The electron repulsion of fluorosilane from density matrices under an energy cap

Fluorosilane, H₃SiF, has Si–F in that order along the threefold axis z, and one H in the yz plane. It has Si–H = 1.49 Å, Si–F = 1.63 Å and ∠HSiF = 109°. Ĥ is the Coulomb Hamiltonian of 6 electrons (20 more are frozen) in 7 orbitals: 7a₁² 3e⁴ of Hartree–Fock (RHF) in cc-pVDZ, and the 4 virtual combinations closest to the STO-3G space. Its rounded integrals define a finite-basis problem, not the continuum one. Energies are in mEh, with totals counted from E(RHF) = −390.162 Eh. The Fock levels are 7a₁ −632 (44% on F), 3e −490 (64% on H), 8a₁ 379 (66% on Si), 9a₁ 433 (61% on Si) and 4e 479 (63% on Si). Percentages are uncertified weights of orbitals on sets of like atoms and, below, of vectors in excitations i → a of the RHF determinant (only the largest are listed).

ψ is the lowest of 260 ¹A′ states (in Cs), and A is the electron repulsion, Σ1/r_ij over pairs of the 6 active electrons (in Eh). Operators are projected on these states. Enclose ⟨A⟩ in ψ by semidefinite programs over the 365 elements of the one- and two-electron density matrices, given the electron number N, the spin S and an upper bound U on the energy. Bounds are rounded outwards. Widths are taken from the printed bounds; other table entries, intermediate steps and diagnostics use unrounded values.

On the ¹A′ states, verified factorizations give A₋ = 4.37 ≤ A ≤ A₊ = 6.43. Every state has ⟨O†O⟩ ≥ 0 for O ~ aa (D), a†a† (Q) and a†a (G), and ⟨O†O + OO†⟩ ≥ 0 for aaa (T1) and a†aa (T2). For O ~ a†a that keep its spin and spatial symmetry, the eigenstate ψ also obeys 11 Brillouin equations ⟨[Ĥ, O]⟩ = 0 (B) and, being the lowest, stability, ⟨[O†, [Ĥ, O]]⟩ ≥ 0 (St). So ⟨A⟩ lies between the extremes of A over all density matrices that pass these tests and have ⟨Ĥ⟩ ≤ U; no gap is needed. With U = −29.50, from full CI, verified dual solutions give these intervals, whose widths are in units of 0.0525, the distance from RHF's 4.6879 to the uncertified true 4.6354:
conditions | largest block | seconds | energy ≥ | ⟨A⟩ | width
D and occupations ≤ 2 | 18 | 0.57 | −805 | [3.15, 4.79] | 31
DQ | 18 | 0.68 | −59 | [4.49, 4.72] | 4.4
DQG | 29 | 1.5 | −32.7 | [4.594, 4.668] | 1.4
DQG + B | 29 | 1.3 | −32.7 | [4.612, 4.648] | 0.69
DQG + T1 + T2 | 185 | 34 | −29.538 | [4.6313, 4.6392] | 0.15
DQG + T1 + T2 + B | 185 | 32 | −29.538 | [4.6335, 4.6371] | 0.069

B removes 51% of the DQG width. It cannot raise the energy bound, since the relaxed set is closed under orbital rotations. T1 and T2 take the distance from that bound to U from 3.2 to 0.038, for which a square-root law predicts a width of 0.074×√(0.038/3.2) ≈ 0.0081; it is 0.0079. Keeping occupations between 0 and 2, DQG + B gives [4.589, 4.652] without D, [4.608, 4.649] without Q and [4.53, 4.66] without G.

On states of this N and S, with the squares O†O sorted by O's spin, the DQG certificates read, with rounded multipliers, A − 4.594 ⪰ 0.00535(U − Ĥ) + squares, whose mean in ψ includes 43% from singlet G, 23% from triplet G and 18% from singlet D; and 4.668 − A ⪰ 0.00608(U − Ĥ) + squares, whose mean in ψ includes 49% from singlet G, 25% from triplet G and 10% from singlet D. DQG's extreme one-electron density matrices (uncertified) differ most in:
element | at the minimum | in ψ | at the maximum
3e–4e | −0.043 | 0.002 | 0.045
7a₁–9a₁ | −0.030 | 0.004 | 0.045
7a₁–8a₁ | −0.001 | 0.003 | 0.014
3e (one orbital) | 1.973 | 1.982 | 1.984
The minimum has |⟨[Ĥ, O]⟩| = 77 for the rotation of 3e into 4e, and a violated doublet T2 condition, led by a†(9a₁) a(4e) a(3e). The maximum has |⟨[Ĥ, O]⟩| = 79 for the rotation of 3e into 4e, and a violated doublet T2 condition, led by a†(9a₁) a(8a₁) a(7a₁).

Looser caps give these intervals, beside the extremes over genuine states under the same cap:
cap U | all ¹A′ states (uncertified) | DQG | DQG + B | DQG + B + St
none | – | [4.35, 6.43] | [4.43, 6.18] | [4.43, 5.44]
0 (RHF) | [4.54, 4.76] | [4.52, 4.76] | [4.57, 4.69] | [4.57, 4.69]
−28.9 (CISD) | [4.620, 4.651] | [4.591, 4.671] | [4.611, 4.649] | [4.611, 4.649]
−29.50 (full CI) | [4.6335, 4.6373] | [4.594, 4.668] | [4.612, 4.648] | [4.612, 4.648]

Under the RHF cap, DQG + B gives a narrower interval than perfect knowledge of which density matrices belong to states would. With no cap, B and St leave 49% of DQG's interval, and B alone 84%. The RHF value, 4.68791, is first excluded by DQG, and DQG + T1 + T2 + B proves that correlation in this space lowers ⟨A⟩ by 0.0508 to 0.0545 Eh.